Bounds from concavity in the Hubbard model on a two-dimensional net with triangles, four-rings and four sites per cell at n = 7/4

Spin-½ electrons move on an infinite two-dimensional lattice with sites A, B, C and D in each cell. Each cell's bonds, with the far end's cell offset in brackets, are of four types:
  α: A–D, D–C(0,1)
  β: B–C, A–B(1,0)
  γ: B–D, D–B(1,1)
  δ: C–D, D–A(0,1)
Coordination numbers are 3 for A and C, 4 for B, and 6 for D.

  H = −Σ_bonds t T_ij + Σ_sites U d_i,

with T_ij = Σ_σ (c†_iσ c_jσ + h.c.), n_i = n_i↑ + n_i↓ and d_i = n_i↑ n_i↓. Here t = 1 and U = 10. There are n = 7/4 electrons per site, or 7 per cell, and e is the ground-state energy per site. What do energy bounds at other values of U prove about w = ⟨∂H/∂U⟩ per site, in any ground state at U = 10?

Bounds on e and w are rounded outwards (lower ones down, upper ones up). Gaps come from the printed numbers.

Here w = 0.5⟨d_i on A and C⟩ + 0.25⟨d_i on B⟩ + 0.25⟨d_i on D⟩, averaged over equivalent terms. The ground state at U = 10 is a trial state at any other U, so e(U) ≤ e(10) + (U − 10)w. A lower bound at a larger U therefore limits w from below, and one at a smaller U from above.

Lower bounds come from Anderson's argument. In a symmetry-averaged state equivalent terms have equal means, so one cell of H − μ Σ n_i has the same mean as any cluster operator h with the same total coefficient for each type of term. That mean is at least the lowest level of h over all particle numbers. The equivalent sites are A ~ C. The coefficients are optimized on the sites D00 A01 D01 B11, and then on B00 C00 D00 A01 B01 C01 D01, there with T_ij and S_i·S_j allowed on further pairs (S_i the spin at i), in 1 s a point. Sites are named by position, so B10 is site B of cell (1,0). Upper bounds are from mean-field states or strips in matrix-product states of bond dimension up to 64. The gap between the two is given relative to the energy that the upper bound gains over uncorrelated sites, filled at random so as to minimize just the on-site terms.

At U = 10, with sites numbered from 1 as listed, the coefficients on four sites, at μ = 12.45, round to
  h = −2 T_23 − 2 T_24 − 2 T_14 − 2 T_12 + 20 d_2 + 10 d_4 + 4.88 d_1 + 5.12 d_3 − 24.9 n_2 − 12.45 n_4 − 6.34 n_1 − 6.11 n_3.
With 0, 1, 2, … electrons the lowest levels are about 0.00, −25.68, −40.29, −48.58, −55.22, −58.28, −59.953, −59.954, −59.60. The proved minimum gives e ≥ [−59.9536 + 12.45 × 7]/4 ≥ 6.799.

At U = 20, the coefficients on four sites, at μ = 22.45, round to
  h = −2 T_23 − 2 T_24 − 2 T_14 − 2 T_12 + 40 d_2 + 20 d_4 + 9.88 d_1 + 10.12 d_3 − 44.9 n_2 − 22.45 n_4 − 11.34 n_1 − 11.11 n_3.
The levels are about 0.00, −45.33, −68.80, −81.56, −92.87, −97.87, −99.953, −99.954, −99.60. The proved minimum gives e ≥ [−99.9536 + 22.45 × 7]/4 ≥ 14.299.

The table's other lower bounds, including all those on 7 sites, come from separate certificates that are not shown. Unless stated otherwise, what follows uses the better lower bound in each row.
U | lower bound, 4 sites | lower bound, 7 sites | upper bound | uncorrelated sites | gap
0 | −0.730 | −0.730 | – | – | –
2.5 | 1.173 | 1.184 | – | – | –
5 | 3.049 | 3.070 | 3.152 | 3.750 | 14%
7.5 | 4.924 | 4.945 | – | – | –
10 | 6.799 | 6.820 | 6.906 | 7.500 | 14%
15 | 10.549 | 10.570 | – | – | –
20 | 14.299 | 14.320 | 14.406 | 15.000 | 14%
30 | 21.799 | 21.820 | – | – | –
40 | 29.299 | 29.320 | – | – | –

The chords from U = 10 are:
  to 0: w ≤ (6.906 + 0.730)/10 ≤ 0.764
  to 2.5: w ≤ (6.906 − 1.184)/7.5 ≤ 0.763
  to 5: w ≤ (6.906 − 3.070)/5 ≤ 0.768
  to 7.5: w ≤ (6.906 − 4.945)/2.5 ≤ 0.785
  to 15: w ≥ (10.570 − 6.906)/5 ≥ 0.732
  to 20: w ≥ (14.320 − 6.906)/10 ≥ 0.741
  to 30: w ≥ (21.820 − 6.906)/20 ≥ 0.745
  to 40: w ≥ (29.320 − 6.906)/30 ≥ 0.747
So 0.747 ≤ w ≤ 0.763, from U = 40 and 2.5. The trial state has 0.750 (uncertified). With four sites the range is 0.746 to 0.764. The short chord to 15 is not the best, and over so small a step the gap 0.086 amounts to 0.017 in w.

At U = 5 the best chords go to 40 and 0: w ≥ (29.320 − 3.152)/35 ≥ 0.747 and w ≤ (3.152 + 0.730)/5 ≤ 0.777, against 0.759 in the trial state.
At U = 20 the best chords go to 40 and 2.5: w ≥ (29.320 − 14.406)/20 ≥ 0.745 and w ≤ (14.406 − 1.184)/17.5 ≤ 0.756, against 0.750 in the trial state.
These two ranges overlap, so they do not prove that w changes at all. Concavity also fills in the table: e(12.5) is at least the average of 6.820 and 10.570, so at least 8.695, and at most 6.906 + 2.5 × (0.763) ≤ 8.814.